Casimir bounds for Cr₆ as an offset stack of two triangles

All 6 sites are Cr³⁺ (s = 3/2). H = Σ J Sᵢ·Sⱼ over 9 bonds (model values, cm⁻¹):
J = 12 on 2–4, 3–5
J = 10 on 1–2, 1–3, 2–3, 3–4, 4–6
J = 8 on 4–5, 5–6
Bound E₀, the lowest of its 4096 energies, by splitting H into solvable pieces.

Bounds are rounded outwards (lower ones down, upper ones up). Gaps, the slack and its shares come from the printed numbers.

If H is a sum of pieces, E₀ is at least the sum of their lowest eigenvalues. S(A) sums the spins on the sites A, so S(A)² = Σ s(s+1) + 2Σ Sᵢ·Sⱼ. Two such spins of sizes a and b, coupled to c (written a ⊗ b → c), have S(A)·S(B) = [c(c+1) − a(a+1) − b(b+1)]/2.

Minimizing each bond, E₀ ≥ −5×10×(3/2)×(3/2 + 1) − 2×12×(3/2)×(3/2 + 1) − 2×8×(3/2)×(3/2 + 1) = −337.5. That would need S₃·S(1,2,4,5) = −4×3.75 = −15, below its minimum −10.5.

A star is a site with some of its neighbours. A linear program shares the couplings among stars:
  6 S₂·S(1,3,4) ≥ −6×(3/2)×(9/2 + 1) = −49.5
  4 S₃·S(1,2,5) ≥ −4×(3/2)×(9/2 + 1) = −33
  2 S₃·S(1,4,5) ≥ −2×(3/2)×(9/2 + 1) = −16.5
  6 S₄·S(2,3,6) ≥ −6×(3/2)×(9/2 + 1) = −49.5
  2 S₄·S(3,5,6) ≥ −2×(3/2)×(9/2 + 1) = −16.5
  6 S₅·S(3,4,6) ≥ −6×(3/2)×(9/2 + 1) = −49.5
  4 S₁·S(2,3) ≥ −4×(3/2)×(3 + 1) = −24
  2 S₆·S(4,5) ≥ −2×(3/2)×(3 + 1) = −12
Pairs in several pieces get their full J: 6 + 4 = 10 on 1–2, 2–3; 2×4 + 2 = 10 on 1–3; 2×6 = 12 on 2–4; 6 + 2×2 = 10 on 3–4, 4–6; 6 + 4 + 2 = 12 on 3–5; 6 + 2 = 8 on 4–5, 5–6. So E₀ ≥ −49.5 − 33 − 16.5 − 49.5 − 16.5 − 49.5 − 24 − 12 = −250.5. No weights do better: ⟨Sᵢ·Sⱼ⟩ = −3.75 on 1–2, 3–5, 4–6; −2.25 on 1–3, 2–3, 2–4, 3–4, 4–5, 5–6 obeys all such inequalities at this energy. But it makes S(1,2,3)² = 11.25 + 2×(−3.75 − 2×2.25) = −5.25, below its minimum 0.75.

Adding triangles:
  (8/3) S₃·S(1,4,5) ≥ −(8/3)×(3/2)×(9/2 + 1) = −22
  (11/3) S(1,2,3)² ≥ (11/3)×(1/2)×(3/2) = 11/4
  (8/3) S₂·S(1,4) ≥ −(8/3)×(3/2)×(3 + 1) = −16
  (4/3) S(2,3,4)² ≥ (4/3)×(1/2)×(3/2) = 1
  (7/3) S(3,4,5)² ≥ (7/3)×(1/2)×(3/2) = 7/4
  (20/3) S₄·S(2,6) ≥ −(20/3)×(3/2)×(3 + 1) = −40
  (5/3) S(4,5,6)² ≥ (5/3)×(1/2)×(3/2) = 5/4
  (14/3) S₅·S(3,6) ≥ −(14/3)×(3/2)×(3 + 1) = −28
Pairs in several pieces get their full J: 22/3 + 8/3 = 10 on 1–2, 1–3, 2–3; 20/3 + 2×8/3 = 12 on 2–4; 14/3 + 2×8/3 = 10 on 3–4; 2×14/3 + 8/3 = 12 on 3–5; 14/3 + 10/3 = 8 on 4–5, 5–6; 20/3 + 10/3 = 10 on 4–6. Subtract the squares' s(s+1) terms, 27×(15/4) = 405/4. So E₀ ≥ −22 + 11/4 − 16 + 1 + 7/4 − 40 + 5/4 − 28 − 405/4 = −401/2. Bicliques such as S(1,4)·S(2,3) gain nothing.

S(A)², S(B)² and S(A)·S(B) commute, so mixed pieces are solvable too, bonded or not:
  1.5 S(3,6)·S(1,2,4) − 0.8 S(3,6)² + 1.2 S(1,2,4)² is least at 3 ⊗ 5/2 → 1/2: 1.5×(−10) − 0.8×12 + 1.2×8.75 = −14.1
  6 S₂·S(1,3,4) + 1.8 S(1,3,4)² is least at 3/2 ⊗ 5/2 → 1: 6×(−5.25) + 1.8×8.75 = −15.75
  8 S₅·S(3,4,6) + 2.45 S(3,4,6)² is least at 3/2 ⊗ 3/2 → 0: 8×(−3.75) + 2.45×3.75 = −20.8125
  −1.5 S₆·S(1,2,3) + 0.8 S(1,2,3)² is least at 3/2 ⊗ 1/2 → 2: −1.5×0.75 + 0.8×0.75 = −0.525
  3.3 S₃·S(1,5) ≥ −3.3×(3/2)×(3 + 1) = −19.8
  3.6 S₄·S(2,6) + 0.9 S(2,6)² is least at 3/2 ⊗ 3 → 3/2: 3.6×(−6) + 0.9×12 = −10.8
  −1.8 S₆·S(2,3) + 0.45 S(2,3)² is least at 3/2 ⊗ 3 → 9/2: −1.8×4.5 + 0.45×12 = −2.7
  −6 S₁·S₄ ≥ −6×(3/2)×(3/2) = −13.5
  0.7 S₃·S₅ ≥ −0.7×(3/2)×(3/2 + 1) = −2.625
Pairs in several pieces get their full J: 6 + 2.4 + 1.6 = 10 on 1–2; 3.6 + 3.3 + 1.6 + 1.5 = 10 on 1–3; 3.6 + 2.4 − 6 = 0 on 1–4; 1.5 − 1.5 = 0 on 1–6; 6 + 1.6 + 1.5 + 0.9 = 10 on 2–3; 6 + 3.6 + 2.4 = 12 on 2–4; 1.8 + 1.5 − 1.5 − 1.8 = 0 on 2–6; 4.9 + 3.6 + 1.5 = 10 on 3–4, 4–6; 8 + 3.3 + 0.7 = 12 on 3–5; 4.9 − 1.5 − 1.6 − 1.8 = 0 on 3–6. Subtract the squares' s(s+1) terms, 19.85×3.75 = 74.4375. So E₀ ≥ −14.1 − 15.75 − 20.8125 − 0.525 − 19.8 − 10.8 − 2.7 − 13.5 − 2.625 − 74.4375 = −175.05.

Any state's mean energy bounds E₀ from above. A collinear state with 2, 3, 6 down frustrates 2–3, 4–5 and gives −2×27 − 4×22.5 − 18 + 18 + 22.5 = −121.5. In a coupled state Sᵢ acts as gᵢS(A) (projection theorem), with g = 1 at first. Joining A to B adds the energy K times the product S(A)·S(B), where K = Σ J gᵢgⱼ over the bonds between them:
  Align S(1,4) to 3: g = 1/2.
  Align S(3,6) to 3: g = 1/2.
  S(3,6) with S₅, 3 ⊗ 3/2 → 3/2: product (3.75 − 12 − 3.75)/2 = −6, K = 12×(1/2) + 8×(1/2) = 10, energy −60; g scales by (12 − 6)/3.75 = 8/5 and −3/5.
  S₂ with S(3,5,6), 3/2 ⊗ 3/2 → 3: product (12 − 3.75 − 3.75)/2 = 2.25, K = 10×(4/5) = 8, energy 18; g scales by 1/2 and 1/2.
  S(1,4) with S(2,3,5,6), 3 ⊗ 3 → 0: product (0 − 12 − 12)/2 = −12, K = 10×(1/2)×(1/2) + 3×10×(2/5)×(1/2) + 12×(1/2)×(1/2) + 8×(−3/10)×(1/2) = 10.3, energy −123.6.
So E₀ ≤ −60 + 18 − 123.6 = −165.6, with S = 0.

method | certified E₀ | relative gap to −167.04
9 bonds | ≥ −337.50 | 102%
+ 32 stars | ≥ −250.50 | 50%
+ 4 triangles | ≥ −200.50 | 20%
+ 3 bicliques | ≥ −200.50 | 20%
9 pieces as above | ≥ −175.05 | 4.8%
best mixed pieces found (<0.1 s) | ≥ −173.20 | 3.7%
SDP, ⟨O†O⟩ ≥ 0 for O linear in the spins (15 moments, <0.1 s) | ≥ −203.62 | 22%
SDP, O quadratic (135 moments, <0.1 s) | ≥ −167.58 | 0.32%
collinear | ≤ −121.50 | 27%
coupled | ≤ −165.60 | 0.86%
diagonalization (blocks ≤ 120, <0.1 s) | −167.05 to −167.04 | 0

Uncertified ⟨Sᵢ·Sⱼ⟩ in the ground state (coupled state in brackets): −2.98 (−3.00) on 1–2, −2.34 (−2.40) on 1–3, 1.44 (1.80) on 2–3, −2.96 (−3.00) on 2–4, −1.94 (−2.40) on 3–4, −3.09 (−3.00) on 3–5, 1.50 (1.80) on 4–5, −2.55 (−2.40) on 4–6, −2.83 (−3.00) on 5–6. The last split's slack, −167.04 + 175.05 = 8.01, divides among its pieces by how far their means in that state (from unrounded correlations) exceed their minima:
piece | mean | minimum | share
3.3 S₃·S(1,5) | −17.92 | −19.8 | 23%
8 S₅·S(3,4,6) + 2.45 S(3,4,6)² | −19.12 | −20.8125 | 21%
6 S₂·S(1,3,4) + 1.8 S(1,3,4)² | −14.26 | −15.75 | 19%
−1.5 S₆·S(1,2,3) + 0.8 S(1,2,3)² | 0.34 | −0.525 | 11%
3.6 S₄·S(2,6) + 0.9 S(2,6)² | −10.14 | −10.8 | 8%
−1.8 S₆·S(2,3) + 0.45 S(2,3)² | −2.23 | −2.7 | 6%
0.7 S₃·S₅ | −2.17 | −2.625 | 6%
−6 S₁·S₄ | −13.22 | −13.5 | 3%
1.5 S(3,6)·S(1,2,4) − 0.8 S(3,6)² + 1.2 S(1,2,4)² | −13.89 | −14.1 | 3%

Diagonalization finds S = 0 for the ground state. It puts other total spins, led by 1, above −160.77, so at least 6.27 cm⁻¹ higher.